A static Holstein distortion of the spinless t–V model on the ladder with unequal legs at n = 1/2

Spinless fermions move on an infinite one-dimensional lattice with sites A, B, C and D in each cell. Each cell's bonds, with the far end's cell offset in brackets, are of three types:
  α (one leg): A–C, C–A(1), with t = 1, V = 2
  β (the other leg): B–D, D–B(1), with t = 0.5, V = 1
  γ (rungs): A–B, C–D, with t = 1, V = 2
Each site has three bonds.

  H = Σ_bonds [−t T_ij + V q_i q_j],

with T_ij = c†_i c_j + h.c. and q_i = n_i − ½. There are n = 1/2 fermions per site, or 2 per cell, and e is the ground-state energy per site. A static distortion adds u n_i to H on A, and subtracts it on C, at an elastic cost Ku² per site, with |u| ≤ 4. For which K does the minimum of Φ = e(u) + Ku² provably lie at u ≠ 0, and where?

Bounds on e, Φ and |u| are rounded outwards (lower ones down, upper ones up), and the limits on K down. Gaps come from the printed numbers.

Lower bounds come from Anderson's argument. In a symmetry-averaged state equivalent terms have equal means, so one cell of H − μ Σ q_i has the same mean as any cluster operator h with the same total coefficient for each type of term. That mean is at least the lowest level of h over all particle numbers. The equivalent sites are A ~ C and B ~ D. At u ≠ 0 only the symmetries that keep the distortion count, so some types split. The coefficients are optimized on the sites A0 B0 C0 D0 A1 B1, and then on A0 B0 C0 D0 A1 B1 C1 D1 A2 B2 C2 D2 A3, in 5 s a point. Sites are named by position, so B1 is site B of cell 1. Upper bounds are from matrix-product states of bond dimension up to 56. The gap between the two is given relative to the energy 0.8923 that the undistorted trial state gains over uncorrelated sites, filled at random. At u = 0 these have energy 0.

At u = 0, with sites numbered from 1 as listed, the coefficients on six sites round to
  h = −2(T_13 + T_35)/2 − (T_24 + T_46)/2 − 0.92(T_12 + T_56)/2 − 1.08 T_34 + 4(q_1 q_3 + q_3 q_5)/2 + 2(q_2 q_4 + q_4 q_6)/2 − 0.52(q_1 q_2 + q_5 q_6)/2 + 4.52 q_3 q_4.
With 0, 1, 2, … fermions the lowest levels are about 2.50, −2.83, −3.34, −3.827, −3.34, −2.83, 2.50. The proved minimum gives e ≥ −3.8270/4 ≥ −0.9568.

At u = 2, the coefficients on six sites, at μ = −0.77, round to
  h = −2(T_13 + T_35)/2 − (T_24 + T_46)/2 − (T_12 + T_56)/2 − T_34 + 4(q_1 q_3 + q_3 q_5)/2 + 2(q_2 q_4 + q_4 q_6)/2 + 2(q_1 q_2 + q_5 q_6)/2 + 2 q_3 q_4 + 2.77(q_1 + q_5)/2 − 1.23 q_3 + 0.77(q_2 + q_6)/2 + 0.77 q_4.
The levels are about 0.96, −3.98, −4.79, −5.367, −2.87, −0.24, 4.04. The proved minimum gives e ≥ −5.3670/4 ≥ −1.3418.

The table's other lower bounds, including all those on 13 sites, come from separate certificates that are not shown. Unless stated otherwise, what follows uses the better lower bound in each row.
u | lower bound, 6 sites | lower bound, 13 sites | upper bound | gap
0 | −0.9568 | −0.8954 | −0.8923 | 0.35%
0.25 | −0.9977 | −0.9392 | – | –
0.5 | −1.0379 | −0.9873 | −0.9866 | 0.078%
1 | −1.1332 | −1.0889 | −1.0885 | 0.045%
1.5 | −1.2355 | −1.1956 | −1.1953 | 0.034%
2 | −1.3418 | −1.3057 | −1.3055 | 0.022%
2.5 | −1.4508 | −1.4185 | −1.4182 | 0.034%
3 | −1.5619 | −1.5331 | −1.5329 | 0.022%
4 | −1.7897 | −1.7667 | – | –

The lattice distorts if some trial state has Φ below the lower bound at u = 0:
  u = 0.5: (−0.8954 + 0.9866)/0.5² proves it for K < 0.364
  u = 1: (−0.8954 + 1.0885)/1² proves it for K < 0.193
  u = 1.5: (−0.8954 + 1.1953)/1.5² proves it for K < 0.133
  u = 2: (−0.8954 + 1.3055)/2² proves it for K < 0.102
  u = 2.5: (−0.8954 + 1.4182)/2.5² proves it for K < 0.083
  u = 3: (−0.8954 + 1.5329)/3² proves it for K < 0.070
So u ≠ 0 for every K < 0.364. The bound from six sites would reach K < 0.131. If the trial energy at u = 0 were exact, the limit would be 0.377.

A symmetry reverses u, and e is concave in u since H is linear in it. So between grid points e lies above the chords of the lower bounds. At K = 0.29 the best trial state has Φ ≤ −0.9866 + 0.29 × 0.5² ≤ −0.9141.
range of u | slope of the chord | Φ is at least | verdict
0 to 0.25 | −0.1752 | −0.9211 | possible
0.25 to 0.5 | −0.1924 | −0.9231 | possible
0.5 to 1 | −0.2032 | −0.9148 | possible
1 to 1.5 | −0.2134 | −0.7989 | excluded
1.5 to 2 | −0.2202 | −0.5431 | excluded
2 to 2.5 | −0.2256 | −0.1457 | excluded
2.5 to 3 | −0.2292 | 0.3940 | excluded
3 to 4 | −0.2336 | 1.0769 | excluded
Solving for the crossings, and rounding outwards, leaves 0.13 ≤ |u| ≤ 0.51.

At K = 0.2, u = 0.5 gives Φ ≤ −0.9366, which leaves 0.41 ≤ |u| ≤ 0.57. At K = 0.6, u = 0 gives Φ ≤ −0.8923, which leaves |u| ≤ 0.32. At K = 2, u = 0 gives Φ ≤ −0.8923, which leaves |u| ≤ 0.11.